Is there a gap in a qutrit chain with the moves 01 ↔ 22 and 10 ↔ 20?

Each site of an infinite chain has the states |0⟩, |1⟩, |2⟩, and H = Σhᵢ, where hᵢ acts on 2 consecutive sites as P₁ + P₂ + P₃, with orthogonal projectors on
P₁: |01⟩ − 2|22⟩
P₂: |10⟩ − |20⟩
P₃: the span of |02⟩, |11⟩
Bound Δ, the infimum of the positive spectrum over all finite defects and domain walls between zero-energy states.

All bounds are rounded outwards (lower ones down, upper ones up). The percentage width comes from the printed bounds, as does the percentage after “at least”, which is rounded down.

Up to period 3, the repeating patterns on which no term acts are 0 and 12.

Upper bounds. H maps a finite defect in such patterns only to other shapes and positions of it, and any positive level among these is at least Δ. A search of hundreds of defects for low levels gave these examples:
- …000 211 000… and …000 212 000… form a closed class, which stays in place. On it 2H = [[5,−1], [−1,3]]. Here the lowest level is (4 − √2)/2 ≤ 1.293.
- …000 2121… cannot move. On it H = 1.
- …1212 000… and …2121 1 000… form a closed class, which stays in place. On it 2H = [[1,−1], [−1,3]]. Here the lowest level is (2 − √2)/2 ≤ 0.2929.
- …000 1212… reaches more than 1000 shapes. Keeping 3, 10, 40, 200, 1000 of them, always adding the narrowest neighbour (widths up to 3, 3, 5, 6, 7), and minimizing ⟨H²⟩/⟨H⟩, which ignores zero modes, gives Δ ≤ 0.1347, 0.133430, 0.133335, 0.133335, 0.133335.

On 3 sites, h₁+h₂ splits the strings on which it acts into connected classes:
001 022: [[1,−2], [−2,9]]/5, characteristic polynomial 5x² − 10x + 1, eigenvalues (5 − 2√5)/5, (5 + 2√5)/5
002 (and 3 more with this spectrum): 1
010 020 210 220: [[7,−5,0,−4], [−5,15,0,0], [0,0,5,−5], [−4,0,−5,13]]/10, characteristic polynomial 5x⁴ − 20x³ + 25x² − 10x + 1, eigenvalues 0.149, 0.474, 1.53, 1.85
011 221: [[6,−2], [−2,4]]/5, characteristic polynomial 5x² − 10x + 4, eigenvalues (5 − √5)/5, (5 + √5)/5
012 101 122 201 222: [[2,0,0,0,−4], [0,7,−4,−5,0], [0,−4,8,0,0], [0,−5,0,7,−4], [−4,0,0,−4,16]]/10, characteristic polynomial x(125x⁴ − 500x³ + 645x² − 290x + 28), eigenvalues 0, 0.131, 0.709, 1.29, 1.87
100 200: [[1,−1], [−1,1]]/2, eigenvalues 0, 1
102 202: [[3,−1], [−1,3]]/2, eigenvalues 1, 2
110 120: [[3,−1], [−1,1]]/2, characteristic polynomial 2x² − 4x + 1, eigenvalues (2 − √2)/2, (2 + √2)/2
111: 2

Lower bounds. Let εₘ be the least nonzero level of m consecutive terms with open ends. Terms more than 1 apart commute, so their products are ≥ 0, and ‖h‖ ≤ 1. Squaring the block and adding its translates, as Knabe did, then gives Δ ≥ (mεₘ − 1)/(m − 1), which no length below makes positive. More flexibly, a semidefinite program makes Σᵢⱼhᵢhⱼ/(m − |i − j|) − γΣhᵢ/m + Y⊗1 − 1⊗Y ≥ 0 on the block, where Y acts on the excited states of m − 1 terms, within each class of strings that they connect. Over all translates Y cancels and only distant products are missing, so H² ≥ γH and Δ ≥ γ.
m | largest matrix | εₘ ≥ | in the class of | unknowns in Y | γ | seconds
2 | 5 | 0.1055 | 001 | 4 | fails (≈ −0.71) | 0.03
3 | 15 | 0.0768 | 0012 | 38 | fails (≈ −0.0044) | 0.06
4 | 45 | 0.0859 | 01212 | 271 | 0.133298 | 0.5
5 | 135 | 0.0859 | 012121 | 2017 | 0.133334 | 4
6 | 405 | 0.0859 | 0121212 | – | not run | 0.5

What mattered at m = 4. Each version of that inequality is limited by a worst block state (uncertified), whose products at distance 0, 1, … add up to about the best γ, in units of its energy. With Y = 0 it has 41, 51, 8, ≈0% of its energy on successive terms, whereas Y forces equal shares.
version | % of its energy in the leading parts of h | products by distance | γ
Y = 0 | P₁: 91, P₃: 8, P₂: 1 | 1.000, −1.237, 0.033, ≈0 | none
no products beyond distance 1 | P₁: 69, P₃: 31, the rest: <1 | 1.000, −1.223 | none
full | P₁: 78, P₃: 22, the rest: <1 | 1.000, −1.153, 0.275, 0.011 | 0.133298

So 0.133334 ≤ Δ ≤ 0.133335, a width of under 0.001% of the upper bound. The level ε₆ ≤ 0.0860, with 41, 51, 8, ≈0, ≈0, ≈0% of its energy on successive terms, lies at least 35% below Δ: the ends put it inside the bulk gap.